Making a bootstrap see the offset charge of a loop of three Josephson junctions

Superconducting islands 1 and 2 and the ground, 0, are joined by the junctions 1–0, 1–2 (two pairs at a time) and 2–0. A junction of the default area, 1, has capacitance C and Josephson energy 0.25, in units of e²/2C. A further capacitance 2C joins each of 1–0 and 2–0. H = 4(n − g)ᵀc⁻¹(n − g) + V, where c is the capacitance matrix in units of C, nⱼ = −i ∂/∂φⱼ counts Cooper pairs, with no cut-off, the offset charges are g = (0.5, 0), and
  V = −0.25 cos φ₁ − 0.25 cos φ₂ − 0.25 cos(2φ₁ − 2φ₂).
Bound the ground energy E₀.

Bounds, including those on the charging energy, ε and the shift, are rounded outwards (lower ones down, upper ones up). Gaps and percentages come from the printed numbers.

Here c = [4, −1; −1, 4], so the charging energy at g = 0 is (16n₁² + 8n₁n₂ + 16n₂²)/15. With the offsets it is (16n₁² + 8n₁n₂ + 16n₂² − 16n₁ − 4n₂ + 4)/15. With uⱼ = exp(iφⱼ), n − g has the same commutators as n, so squares alone can't prove more than the ground energy at g = 0. But charges are integers, which makes each of these products P nonnegative:
  n₁(n₁ − 1), n₂(n₂ − 1), (n₁ + n₂)(n₁ + n₂ − 1), (n₁ − n₂)(n₁ − n₂ − 1)

Subtracting
  0.7n₁(n₁ − 1) + 0.1(n₁ + n₂)(n₁ + n₂ − 1)
leaves the charging energy (8n₁² + 10n₁n₂ + 29n₂² − 8n₁ − 5n₂ + 8)/30, which is at least 0.2 for all real n. Its offset can only raise the energy, so E₀ ≥ 0.2 + min ε, where ε is the local energy of any exp F under (8n₁² + 10n₁n₂ + 29n₂²)/30 + V. Take
  F = 0.59 cos φ₁ + 0.18 cos φ₂ + 0.07 cos(2φ₁ − 2φ₂)
  ∂₁F = −0.59 sin φ₁ − 0.14 sin(2φ₁ − 2φ₂)
  ∂₂F = −0.18 sin φ₂ + 0.14 sin(2φ₁ − 2φ₂)
  ε = (−10634 − 13900 cos φ₁ − 11400 cos φ₂ + 6962 cos 2φ₁ + 2655 cos(φ₁ + φ₂) − 2655 cos(φ₁ − φ₂) + 2349 cos 2φ₂ − 3024 cos(2φ₁ − φ₂) − 1239 cos(φ₁ − 2φ₂) + 300 cos(2φ₁ − 2φ₂) + 1239 cos(3φ₁ − 2φ₂) + 3024 cos(2φ₁ − 3φ₂) + 1323 cos(4φ₁ − 4φ₂))/150000
A sum of squares proves ε ≥ −0.23, so E₀ ≥ −0.03. On the charge states (0, −1), (0, 0), (0, 1), (1, −1), (1, 0),
  H = [1.6, −0.125, 0, −0.125, 0; −0.125, 4/15, −0.125, 0, −0.125; 0, −0.125, 16/15, 0, 0; −0.125, 0, 0, 16/15, −0.125; 0, −0.125, 0, −0.125, 4/15],
and the vector (0.1, 1, 0.13, 0.14, 0.96) gives E₀ ≤ 0.119.

Level L imposes ⟨O†O⟩ ≥ 0 on products of up to L of V's exponentials, or up to L − 1 and one charge, and ⟨O†PO⟩ ≥ 0 on products of up to L − 1. The duals are checked exactly. The gap is the distance to the best upper bound, relative to the shift E₀(g) − E₀(0) ≈ 0.161.

L | free moments | lower bound without P | with P | gap | seconds
1 | 23 | −0.15 | −0.03 | 0.80 | 0.03
2 | 138 | −0.0630 | 0.0968 | 0.013 | 0.7

A trial state with all |nⱼ| ≤ 15 gives E₀ ≤ 0.0989. At g = 0, level 2 with P and a similar trial state put E₀(0) in [−0.06294, −0.06244], so the shift lies in [0.15924, 0.16184]. At level 2 the heaviest term with P is about 0.64 O†PO, with P = n₁(n₁ − 1) and O ≈ 1 − 0.1u₁ − 0.1u₁⁻¹, rounded to tenths and without any smaller terms.

kept at level 2 (selected cases) | lower bound | part of the full gain
no P | −0.0630 | 0%
only ⟨P⟩ ≥ 0 | 0.0644 | 79.7%
only single islands' P | 0.0897 | 95.6%
only P = n₁(n₁ − 1) | 0.0897 | 95.6%
only P = n₂(n₂ − 1) | −0.0630 | 0%
only P = (n₁ + n₂)(n₁ + n₂ − 1) | 0.0315 | 59.1%
everything | 0.0968 | 100%

The last optimum without P has ⟨n⟩ = g, and its least ⟨P⟩ is ⟨n₁(n₁ − 1)⟩ = −0.22, which no integer charge allows.

As the first offset varies:

g₁ | E₀, from level 2 and a trial state
0 | [−0.06294, −0.06244]
0.1 | [−0.05368, −0.05298]
0.2 | [−0.02609, −0.02513]
0.3 | [0.0174, 0.0188]
0.4 | [0.0688, 0.0701]